Where Temple's bound loses for ¹A₁, ³A₁ and ³B₂ in LiH₆⁷⁺ (regular heptagon, R = 1.5 bohr)

Two electrons move in the continuum around fixed nuclei: Li, H(1), H(2), H(3), H(4), H(5) and H(6) go round a regular heptagon of side R, where R = 1.5. In atomic units Ĥ = h₁ + h₂ + 1/r₁₂, with h = −∇²/2 − 3/r_Li − 1/r_H(1) − 1/r_H(2) − 1/r_H(3) − 1/r_H(4) − 1/r_H(5) − 1/r_H(6). Energies omit the nuclear repulsion, 5·1/1.5 + 2·3/1.5 + 5·1/2.703 + 2·3/2.703 + 5·1/3.37 + 2·3/3.37 ≈ 14.667. The point group is C2v, with Li at (0, 0, 1.34), H(1) at (0, 1.35, 0.69), H(2) at (0, 1.69, −0.77) and H(3) at (0, 0.75, −1.94) and the others placed by symmetry. In each of the sectors ¹A₁ (totally symmetric), ³A₁ and ³B₂ (transforming like y), the levels are E₀ ≤ E₁ ≤ …, with each multiplet counted once. How is a trial function's residual spread over kinetic energy, and what does weighting it gain?

Bounds are rounded outwards (lower ones and ρ down, upper ones up), and gaps and percentages come from the printed numbers. Gaps, w and w·m are rounded up, and shares of ‖r‖² down.

Certified lower bounds on the levels of h include −7.194 (1a₁), −4.446 (2a₁), −4.281 (1b₂), −3.799 (3a₁), −3.553 (2b₂), −3.337 (4a₁) and −2.734 (3b₂). Their sums bound the levels of Ĥ, as the repulsion is positive. Bazley's projection, 1/r₁₂ ≥ (Q r₁₂ Q)⁻¹ with Q spanned by the pairs of 30 orbitals, restores part of it:

sector | some low configurations without repulsion | Bazley's E₀ ≥ | Bazley's E₁ ≥
¹A₁ | (1a₁)² −14.388, 1a₁ 2a₁ −11.640, 1a₁ 3a₁ −10.993 | −12.863 | −11.080
³A₁ | 1a₁ 2a₁ −11.640, 1a₁ 3a₁ −10.993, 1a₁ 4a₁ −10.531 | −11.122 | −10.538
³B₂ | 1a₁ 1b₂ −11.475, 1a₁ 2b₂ −10.747, 1a₁ 3b₂ −9.928 | −10.884 | −10.274

For a normalized ψ of K symmetrized correlated Gaussians, λ = ⟨Ĥ⟩ is an upper bound and r = (Ĥ − λ)ψ is the residual. If λ < ρ ≤ E₁, then (Ĥ − E₀)(Ĥ − ρ) ≥ 0, which gives Temple's E₀ ≥ λ − ‖r‖²/(ρ − λ). Even with half its kinetic energy, h is certified to stay above −15.1. So with T the electrons' kinetic energy and any s > 0, Ĥ + c ≥ (T + s)/2 for c = 30.2 + s/2. Dividing the product by Ĥ + c discounts the residual's short wavelengths, and gives the weighted bound E₀ ≥ λ − μ(ρ + c)/(ρ − λ) for a certified μ ≥ 2⟨r|(T + s)⁻¹|r⟩. Both norms are rounded up far enough to cover the rounding of λ.

Both norms come from m(t) = ⟨r|exp(−tT)|r⟩, in which kinetic energies above about 1/t are damped: ‖r‖² = m(0), and μ must be at least 2∫exp(−st)m(t)dt over t > 0. That integrand is convex, so trapezoids overestimate it, and any μ ≥ Σ w·m will do. The weight w is exp(−st) times the lengths of the intervals beside t, with 2/s for the unbounded one. Each sector's first table has m for several bases, and that sum for the largest, all rounded up. Its second compares some smaller bases' gaps with their error, estimated by the height δ of their λ above the best one.

¹A₁ has ρ = −11.08, s = 10 and c = 35.2:

t | m, K = 16 | m, K = 64 | m, K = 256 | w | w·m
0 | 8.00 | 1.38 | 0.299 | 2.00×10⁻⁷ | 5.98×10⁻⁸
2×10⁻⁷ | not computed | not computed | 0.0389 | 1.00×10⁻⁶ | 3.89×10⁻⁸
1×10⁻⁶ | not computed | not computed | 0.00810 | 4.80×10⁻⁶ | 3.89×10⁻⁸
5×10⁻⁶ | not computed | 0.178 | 0.00239 | 1.90×10⁻⁵ | 4.55×10⁻⁸
2×10⁻⁵ | not computed | 0.0652 | 0.000823 | 9.50×10⁻⁵ | 7.82×10⁻⁸
0.0001 | 1.67 | 0.0209 | 0.000280 | 0.000480 | 1.35×10⁻⁷
0.0005 | 0.449 | 0.00618 | 8.78×10⁻⁵ | 0.00190 | 1.67×10⁻⁷
0.002 | 0.148 | 0.00210 | 3.15×10⁻⁵ | 0.00932 | 2.94×10⁻⁷
0.01 | 0.0354 | 0.000520 | 8.30×10⁻⁶ | 0.0435 | 3.62×10⁻⁷
0.05 | 0.00658 | 0.000108 | 1.43×10⁻⁶ | 0.116 | 1.66×10⁻⁷
0.2 | 0.00127 | 1.64×10⁻⁵ | 1.65×10⁻⁷ | 0.0474 | 7.83×10⁻⁹

The sum is at most 1.40×10⁻⁶. With μ = 1.40×10⁻⁶ and λ = −12.6767941 the gap is 1.40×10⁻⁶·24.12/1.5967941 ≤ 0.0000212, against Temple's 0.299/1.5967941 ≤ 0.188. So E₀ ∈ [−12.6768153, −12.6767941].

K | λ | δ | ‖r‖² | μ | Temple gap/δ | weighted gap/δ
1 | −11.889 | 0.788 | 39.5 | 1.16 | 62 | 44
2 | −12.469 | 0.208 | 35.5 | 0.370 | 123 | 31
4 | −12.620 | 0.0568 | 23.0 | 0.107 | 263 | 30
8 | −12.662 | 0.0148 | 13.4 | 0.0271 | 572 | 28
16 | −12.6738 | 0.00299 | 8.00 | 0.00621 | 1679 | 31

³A₁ has ρ = −10.538, s = 10 and c = 35.2:

t | m, K = 16 | m, K = 64 | m, K = 256 | w | w·m
0 | 8.90 | 1.93 | 0.358 | 5.00×10⁻⁶ | 1.79×10⁻⁶
5×10⁻⁶ | not computed | not computed | 0.0227 | 2.00×10⁻⁵ | 4.54×10⁻⁷
2×10⁻⁵ | not computed | 0.331 | 0.00957 | 9.50×10⁻⁵ | 9.10×10⁻⁷
0.0001 | 3.78 | 0.147 | 0.00302 | 0.000480 | 1.45×10⁻⁶
0.0005 | 1.38 | 0.0597 | 0.000977 | 0.00190 | 1.86×10⁻⁶
0.002 | 0.544 | 0.0199 | 0.000377 | 0.00932 | 3.52×10⁻⁶
0.01 | 0.186 | 0.00546 | 0.000120 | 0.0435 | 5.22×10⁻⁶
0.05 | 0.0373 | 0.00133 | 2.63×10⁻⁵ | 0.116 | 3.06×10⁻⁶
0.2 | 0.00679 | 0.000234 | 3.12×10⁻⁶ | 0.0474 | 1.48×10⁻⁷

The sum is at most 1.85×10⁻⁵. With μ = 1.85×10⁻⁵ and λ = −11.103205 the gap is 1.85×10⁻⁵·24.662/0.565205 ≤ 0.000808, against Temple's 0.358/0.565205 ≤ 0.634. So E₀ ∈ [−11.104013, −11.103205].

K | λ | δ | ‖r‖² | μ | Temple gap/δ | weighted gap/δ
2 | −10.850 | 0.253 | 24.1 | 0.301 | 305 | 94
4 | −10.990 | 0.113 | 16.8 | 0.118 | 329 | 57
8 | −11.061 | 0.0422 | 12.5 | 0.0556 | 566 | 62
16 | −11.089 | 0.0142 | 8.90 | 0.0231 | 1137 | 73

³B₂ has ρ = −10.274, s = 10 and c = 35.2:

t | m, K = 16 | m, K = 64 | m, K = 256 | w | w·m
0 | 7.66 | 1.97 | 0.358 | 5.00×10⁻⁶ | 1.79×10⁻⁶
5×10⁻⁶ | not computed | not computed | 0.0179 | 2.00×10⁻⁵ | 3.58×10⁻⁷
2×10⁻⁵ | not computed | 0.366 | 0.00691 | 9.50×10⁻⁵ | 6.57×10⁻⁷
0.0001 | 2.93 | 0.145 | 0.00214 | 0.000480 | 1.03×10⁻⁶
0.0005 | 1.08 | 0.0526 | 0.000705 | 0.00190 | 1.34×10⁻⁶
0.002 | 0.482 | 0.0189 | 0.000271 | 0.00932 | 2.53×10⁻⁶
0.01 | 0.171 | 0.00511 | 8.53×10⁻⁵ | 0.0435 | 3.72×10⁻⁶
0.05 | 0.0391 | 0.00116 | 1.96×10⁻⁵ | 0.116 | 2.28×10⁻⁶
0.2 | 0.00714 | 0.000191 | 2.73×10⁻⁶ | 0.0474 | 1.30×10⁻⁷

The sum is at most 1.39×10⁻⁵. With μ = 1.39×10⁻⁵ and λ = −10.859243 the gap is 1.39×10⁻⁵·24.926/0.585243 ≤ 0.000593, against Temple's 0.358/0.585243 ≤ 0.612. So E₀ ∈ [−10.859836, −10.859243].

K | λ | δ | ‖r‖² | μ | Temple gap/δ | weighted gap/δ
2 | −10.570 | 0.289 | 23.6 | 0.339 | 276 | 99
4 | −10.729 | 0.130 | 16.7 | 0.140 | 282 | 59
8 | −10.811 | 0.0482 | 13.3 | 0.0644 | 514 | 62
16 | −10.846 | 0.0132 | 7.66 | 0.0210 | 1015 | 69

At most 2.72 m(t) of ‖r‖² can lie at kinetic energies T < 1/t, so the rest lies higher. That share is shown for the largest basis, using a lower bound on its ‖r‖². The table also gives the factors by which the error and the two norms fall as K grows, and the enclosure's width relative to the ionization energy (the ion's ground energy, from a separate trial function, less this level's upper bound: −7.185 + 12.676 = 5.491 for ¹A₁, −7.185 + 11.103 = 3.918 for ³A₁, −7.185 + 10.859 = 3.674 for ³B₂).

sector | share of ‖r‖² | K | δ falls by | μ by | ‖r‖² by | width | seconds for the largest basis
¹A₁ | 1 − 2.72·0.00810/0.298 ≥ 92% at T > 1000000 | 4 → 16 | 19 | 17 | 2.9 | 0.00039% | 100
³A₁ | 1 − 2.72·0.0227/0.357 ≥ 82% at T > 200000 | 4 → 16 | 8.0 | 5.1 | 1.9 | 0.021% | 86
³B₂ | 1 − 2.72·0.0179/0.357 ≥ 86% at T > 200000 | 4 → 16 | 9.8 | 6.7 | 2.2 | 0.016% | 87